Quantum bond vibrations in a C₁₈H₁₂⁺ skeleton with two five-membered rings and two seven-membered rings

In a Su–Schrieffer–Heeger model without Coulomb terms, 17 π electrons in all, each of spin ½, move on 18 carbon atoms, bonded along 1–2–3–4–5–6–7–8–9–10–4, 1–18–17–3, 5–16–17, 7–15–14–13–12–11–8. The one-electron matrix h has −t on each of the 21 bonds, and each t is the coordinate of its own untruncated oscillator, with the potential (t − 1)²/κ and the quantum ω. In units of an unstrained bond's hopping, κ = 0.6 and ω = 0.2. Enclose the ground energy E, counted from the free oscillators' zero-point energy.

Bounds are rounded outwards (lower ones down, upper ones up), and both terms of a bond's energy are rounded so as to lower it. The tables' gaps come from the printed numbers.

At t = 1, det(x + h) = x¹⁸ − 21x¹⁶ + 180x¹⁴ − 4x¹³ − 815x¹² + 48x¹¹ + 2105x¹⁰ − 208x⁹ − 3115x⁸ + 400x⁷ + 2510x⁶ − 332x⁵ − 978x⁴ + 96x³ + 139x² − 2x − 1. The occupied Hückel levels are −2.499, −2.193, −1.711, −1.546, −1.385, −1.189, −0.859, −0.635, −0.092, the last singly, which before rounding give −24.128. A Lewis structure that doubles 1–18, 2–3, 4–5, 6–7, 8–11, 9–10, 12–13, 14–15, at t = 1.6, gives E ≤ −8·2.6 = −20.8.

At any geometry the electrons' energy is at least −tr|X| − μ, with X = h − μ, and tr|X| ≤ tr(A + XA⁻¹X)/2 for every matrix A > 0. That is quadratic in the t's, so H lies above a set of softened harmonic oscillators. For μ = 0 and a diagonal A, each atom adds −A/2. A bond gains −ct², with c the mean of 1/A on its two atoms, and its ground energy is −c/(1 − κc) + (ω/2)(√(1 − κc) − 1).
A = 2.1, as in McClelland's bound, gives E ≥ −18·1.05 − 21(0.6667 + 0.0155) = −33.2262. Better, take A = 2 on the twelve atoms with two bonds and 2.4 on the six atoms with three bonds:
seven bonds of type 2–2: c = 1/2, 1 − κc = 7/10, energy −0.7143 − 0.0164
ten bonds of type 2–3: c = 11/24, 1 − κc = 29/40, energy −0.6322 − 0.0149
four bonds of type 3–3: c = 5/12, 1 − κc = 3/4, energy −0.5556 − 0.0134
So E ≥ −(12·2 + 6·2.4)/2 − 7·0.7307 − 10·0.6471 − 4·0.569 = −33.0619.

From above, relaxing the bonds to t = 1 + κp, with p the bond order, moves the levels to −3.31, −2.93, −2.33, −2.12, −1.85, −1.65, −1.19, −0.88, −0.11, at an elastic cost of 4.257. From the unrounded levels, that determinant gives E ≤ −28.367, and mixing in states with one phonon and one electron–hole pair gives E ≤ −28.502 (50 ms). The tables give upper minus lower bound relative to the upper bound's gain over Hückel, here 4.374. The choice A = |X|, with μ at the Fermi level, makes the inequality exact at one geometry, but here μ lies on the half-filled level, so |X| is singular. The first two rows are worked above, and the last bound is a separate certificate with a full matrix A.
A | E ≥ | gap
a number | −33.2262 | 108%
by number of bonds | −33.0619 | 104%
optimized (20 ms) | −29.176 | 15%

The optimized A leaves frequencies of 0.50 to 0.87 times ω. Against the determinant it loses 0.809, 25% of that in the potential's minimum and 75% in zero-point energy, while the phonon admixture gains 0.135. Uncertified:
bonds | relaxed t | mean t in the lower bound
1–2 | 1.36 | 1.35
1–18 | 1.42 | 1.42
2–3 | 1.36 | 1.36
3–4 | 1.31 | 1.30
3–17 | 1.26 | 1.26
4–5 | 1.22 | 1.24
4–10 | 1.36 | 1.34
5–6 | 1.42 | 1.39
5–16 | 1.30 | 1.30
6–7 | 1.30 | 1.31
7–8 | 1.29 | 1.28
7–15 | 1.35 | 1.33
8–9 | 1.33 | 1.31
8–11 | 1.32 | 1.33
9–10 | 1.41 | 1.42
11–12 | 1.42 | 1.40
12–13 | 1.35 | 1.36
13–14 | 1.39 | 1.37
14–15 | 1.38 | 1.39
16–17 | 1.39 | 1.38
17–18 | 1.29 | 1.29

one change | range of relaxed t | E ≥, optimized A | E ≤ | gap
ω = 0.03 | as above | −28.596 | −28.390 | 4.8%
ω = 0.3 | as above | −29.466 | −28.557 | 21%
ω = 0.5 | as above | −29.999 | −28.652 | 30%
ω = 1 | as above | −31.190 | −28.836 | 50%
κ = 0.1 | 1.04 to 1.07 | −25.045 | −24.861 | 25%
κ = 0.2 | 1.08 to 1.14 | −25.892 | −25.592 | 20%
κ = 0.3 | 1.11 to 1.21 | −26.724 | −26.322 | 18%
κ = 1.2 | 1.44 to 1.97 | −34.011 | −32.871 | 13%
κ = 1.5 | 1.49 to 2.29 | −36.434 | −35.086 | 12%